Consistent marginals for a spin-(½, ½, 1, 1, 1) Heisenberg strip with five sites, one triangle and one pentagon per cell

Each cell n ∈ ℤ has spins aₙ, bₙ, cₙ, dₙ and fₙ of lengths ½, ½, 1, 1 and 1 (ħ = 1), and

H = Σₙ [2 aₙ·bₙ + aₙ·cₙ + aₙ·dₙ + fₙ·aₙ₊₁ + bₙ·cₙ + cₙ·aₙ₊₁ + dₙ·fₙ].

Bound the ground-state energy per cell, e, by requiring a cluster's density matrix to look translation invariant.

Gaps and percentages come from the printed, rounded numbers.

On the consecutive sites c₁, d₁, f₁, a₂, b₂, c₂, d₂ (written c₁…d₂), sharing each term equally among its copies gives

K = 2 a₂·b₂ + a₂·c₂ + a₂·d₂ + f₁·a₂ + b₂·c₂ + c₁·a₂ + d₁·f₁,

whose translates add up to H. The lowest sectors of K begin at −4.674 for total spin 1 (51 multiplets), −4.93603 for 2 (55) and −4.369 for 3 (39). So e ≥ −4.937 (bounds are verified and rounded outwards). Averaged over translations, the true state has the same reduced density matrix (marginal) on c₁d₁ and c₂d₂, and minimizing ⟨K⟩ under that condition raises the bound to −4.825. To see what matters, each row below requires one more operator to have the same mean on all its copies in the cluster. Each was picked for its gain and simplicity, from up to 13 tried at that step.

operator | copies' means in the previous optimal density matrix | e ≥ | part of the full gain so far
cₙ·dₙ | −0.64, 0.36 | −4.827 | 98%
(cₙ·dₙ)² | 1.47, 1.34 | −4.825 | 100%

The multipliers of these conditions add terms that cancel between translates. Rounded, they give the certificate

K′ = 2 a₂·b₂ + a₂·c₂ + a₂·d₂ + f₁·a₂ + b₂·c₂ + c₁·a₂ + d₁·f₁ − 0.1 c₁·d₁ + 0.1 c₂·d₂ + 0.05 (c₁·d₁)² − 0.05 (c₂·d₂)².

The lowest sectors of K′ begin at −4.304 for total spin 0, −4.810 for 1 and −4.830 for 2. So e ≥ −4.830. The last row's −4.825 uses the multipliers before rounding, in a separate certificate.

Matrix-product states of bond dimension χ give e ≤ −4.030 (χ = 2), −4.368 (χ = 4), −4.539 (χ = 8), −4.552 (χ = 16) and −4.558 (χ = 32). The best product state found has −3.043, so the correlation energy is about 1.515. The table's three lower bounds impose no condition, equal means for the terms of H, and equal marginals. The gap from the third to −4.558 is given relative to the correlation energy.

best cluster tried of each length | states | no condition | terms of H | marginals | gap | time
a₁…a₂ | 216 | −5.086 | −5.086 | −5.086 | 35% | 0.3 s
c₁…d₂ | 972 | −4.937 | −4.937 | −4.825 | 18% | 0.6 s
c₁…f₂ | 2916 | −4.834 | −4.834 | −4.654 | 6.3% | 2 s
c₁…a₃ | 5832 | −4.779 | −4.662 | −4.591 | 2.2% | 5 s

Hence −4.591 ≤ e ≤ −4.558. The lower bound comes from the marginals on c₁…a₃, by a separate certificate that is not printed. On c₁…a₃, operators outside H close 68% of the gap left at −4.662.

uncertified mean (a selection) | optimum on 7 spins | on 9 | trial state
aₙ·bₙ | −0.193 | −0.258 | −0.258
aₙ·cₙ | 0.001 | 0.159 | 0.235
aₙ·dₙ | −0.667 | −0.465 | −0.443
fₙ·aₙ₊₁ | −0.349 | −0.442 | −0.419
bₙ·cₙ | −0.858 | −0.844 | −0.872
cₙ·aₙ₊₁ | −0.634 | −0.681 | −0.733
dₙ·fₙ | −1.931 | −1.800 | −1.809
cₙ·dₙ | −0.328 | −0.535 | −0.635

The optimum has entropy 2.97 bits on c₁…d₂ but 3.11 on c₁d₁, a drop that no translation-invariant state can have.

With coefficient g on O = aₙ·cₙ + aₙ·dₙ + fₙ·aₙ₊₁ + bₙ·cₙ + cₙ·aₙ₊₁ + dₙ·fₙ, equal marginals within c₁…a₃ and freshly optimized trial states with χ ≤ 16 give:

g | e ≥ | e ≤ | product state | gap | ⟨O⟩ at the optimum | in the trial state
0.25 | −2.0557 | −2.0531 | −1.1250 | 0.28% | −2.483 | −2.455
0.5 | −2.755 | −2.741 | −1.751 | 1.4% | −3.114 | −3.066
1 | −4.591 | −4.552 | −3.043 | 2.6% | −4.073 | −4.037
1.5 | −6.726 | −6.664 | −4.391 | 2.7% | −4.401 | −4.348
2 | −8.960 | −8.866 | −5.785 | 3.1% | −4.518 | −4.445